Projector identities for a valence-bond solid on a triangle with three tails

H is a sum over bonds i–j of polynomials in x = Sᵢ·Sⱼ (ħ = 1). Enclose its lowest eigenvalue E₀ for
  (a) spins 2, 2, 2, 1, 1, 1, with x⁴ + 14x³ + 63x² + 91x on 1–2, 1–3, 2–3; x on 1–4, 2–5, 3–6
  (b) spins 2, 2, 2, 1, 1, 1, with x⁴ + 14x³ + 63x² + 89x on 1–2, 1–3, 2–3; x on 1–4, 2–5, 3–6
  (c) spins 2, 2, 2, 1, 1, 1, with x⁴ + 14x³ + 63x² + 92x on 1–2, 1–3, 2–3; x on 1–4, 2–5, 3–6
  (d) spins 3/2, 3/2, 3/2, 1/2, 1/2, 1/2, with 64x³ + 464x² + 974x on 1–2, 1–3, 2–3; 4x on 1–4, 2–5, 3–6

(a) On a bond of total spin S, x = [S(S+1) − sᵢ(sᵢ+1) − sⱼ(sⱼ+1)]/2, which gives each term's whole spectrum:
bonds | S | x | term
1–2, 1–3, 2–3 | 0, 1, 2, 3, 4 | −6, −5, −3, 0, 4 | −6, −5, −3, 0, 2524
1–4, 2–5, 3–6 | 1, 2, 3 | −3, −1, 2 | −3, −1, 2
The least values give E₀ ≥ 3·(−6) + 3·(−3) = −27.

Following Affleck, Kennedy, Lieb and Tasaki, split each spin s into 2s spins ½, put m singlets on each bond, and symmetrize each site. A bond then has S ≤ sᵢ + sⱼ − m. Expanding this state in coherent states shows that its ⟨x⟩ is (sᵢ + 1)(sⱼ + 1) times the mean of Ωᵢ·Ωⱼ for unit vectors with the weight Π(1 − Ωᵢ·Ωⱼ)ᵐ. On a bond in no loop, that mean is −m/(m + 2). On a loop of L single bonds it is (u + uᴸ⁻¹)/(1 + 3uᴸ), with u = −1/3. In the valence-bond state,
  1–2, 1–3, 2–3: m = 1 and S ≤ 3, so x(x + 6)(x + 5)(x + 3) = x⁴ + 14x³ + 63x² + 90x vanishes and the term is x, with ⟨x⟩ = 3·3·(−1/4) = −9/4
  1–4, 2–5, 3–6: m = 2 and S ≤ 1, so x = −3 and the term is −3
This gives ⟨H⟩ = 3·(−9/4) + 3·(−3) = −63/4 = −15.75.

Hence −27 ≤ E₀ ≤ −15.75, a gap of 38% of the combined range of the leftover multiples of x (30). Numerically (uncertified) E₀ ≈ −16.2686, so the lower bound has 95% of the slack.

(b) The spectra are
bonds | S | x | term
1–2, 1–3, 2–3 | 0, 1, 2, 3, 4 | −6, −5, −3, 0, 4 | 6, 5, 3, 0, 2516
1–4, 2–5, 3–6 | 1, 2, 3 | −3, −1, 2 | −3, −1, 2
The least values give E₀ ≥ 3·(−3) = −9.

In the valence-bond state,
  1–2, 1–3, 2–3: m = 1 and S ≤ 3, so x(x + 6)(x + 5)(x + 3) = x⁴ + 14x³ + 63x² + 90x vanishes and the term is −x, with ⟨x⟩ = 3·3·(−1/4) = −9/4
  1–4, 2–5, 3–6: m = 2 and S ≤ 1, so x = −3 and the term is −3
This gives ⟨H⟩ = 3·(9/4) + 3·(−3) = −9/4 = −2.25.

Hence −9 ≤ E₀ ≤ −2.25, a gap of 23% of the combined range of the leftover multiples of x (30). Numerically E₀ ≈ −3.2724, so the lower bound has 85% of the slack.

(c) The spectra are
bonds | S | x | term
1–2, 1–3, 2–3 | 0, 1, 2, 3, 4 | −6, −5, −3, 0, 4 | −12, −10, −6, 0, 2528
1–4, 2–5, 3–6 | 1, 2, 3 | −3, −1, 2 | −3, −1, 2
The least values give E₀ ≥ 3·(−12) + 3·(−3) = −45.

In the valence-bond state,
  1–2, 1–3, 2–3: m = 1 and S ≤ 3, so x(x + 6)(x + 5)(x + 3) = x⁴ + 14x³ + 63x² + 90x vanishes and the term is 2x, with ⟨x⟩ = 3·3·(−1/4) = −9/4
  1–4, 2–5, 3–6: m = 2 and S ≤ 1, so x = −3 and the term is −3
This gives ⟨H⟩ = 3·(−9/2) + 3·(−3) = −45/2 = −22.5.

Hence −45 ≤ E₀ ≤ −22.5, a gap of 38% of the combined range of the leftover multiples of x (60). Numerically E₀ ≈ −24.0716, so the lower bound has 93% of the slack.

(d) The spectra are
bonds | S | x | term
1–2, 1–3, 2–3 | 0, 1, 2, 3 | −15/4, −11/4, −3/4, 9/4 | −1005/2, −1001/2, −993/2, 10539/2
1–4, 2–5, 3–6 | 1, 2 | −5/4, 3/4 | −5, 3
The least values give E₀ ≥ 3·(−1005/2) + 3·(−5) = −3045/2 = −1522.5.

In the valence-bond state,
  1–2, 1–3, 2–3: m = 1 and S ≤ 2, so (4x + 15)(4x + 11)(4x + 3) = 64x³ + 464x² + 972x + 495 vanishes and the term is −495 + 2x, with ⟨x⟩ = (5/2)·(5/2)·(−1/4) = −25/16
  1–4, 2–5, 3–6: m = 1 and S ≤ 1, so x = −5/4 and the term is −5
This gives ⟨H⟩ = 3·(−3985/8) + 3·(−5) = −12075/8 = −1509.375.

Hence −1522.5 ≤ E₀ ≤ −1509.375, a gap of 36% of the combined range of the leftover multiples of x (36). Numerically E₀ ≈ −1509.5000, so the lower bound has over 99% of the slack.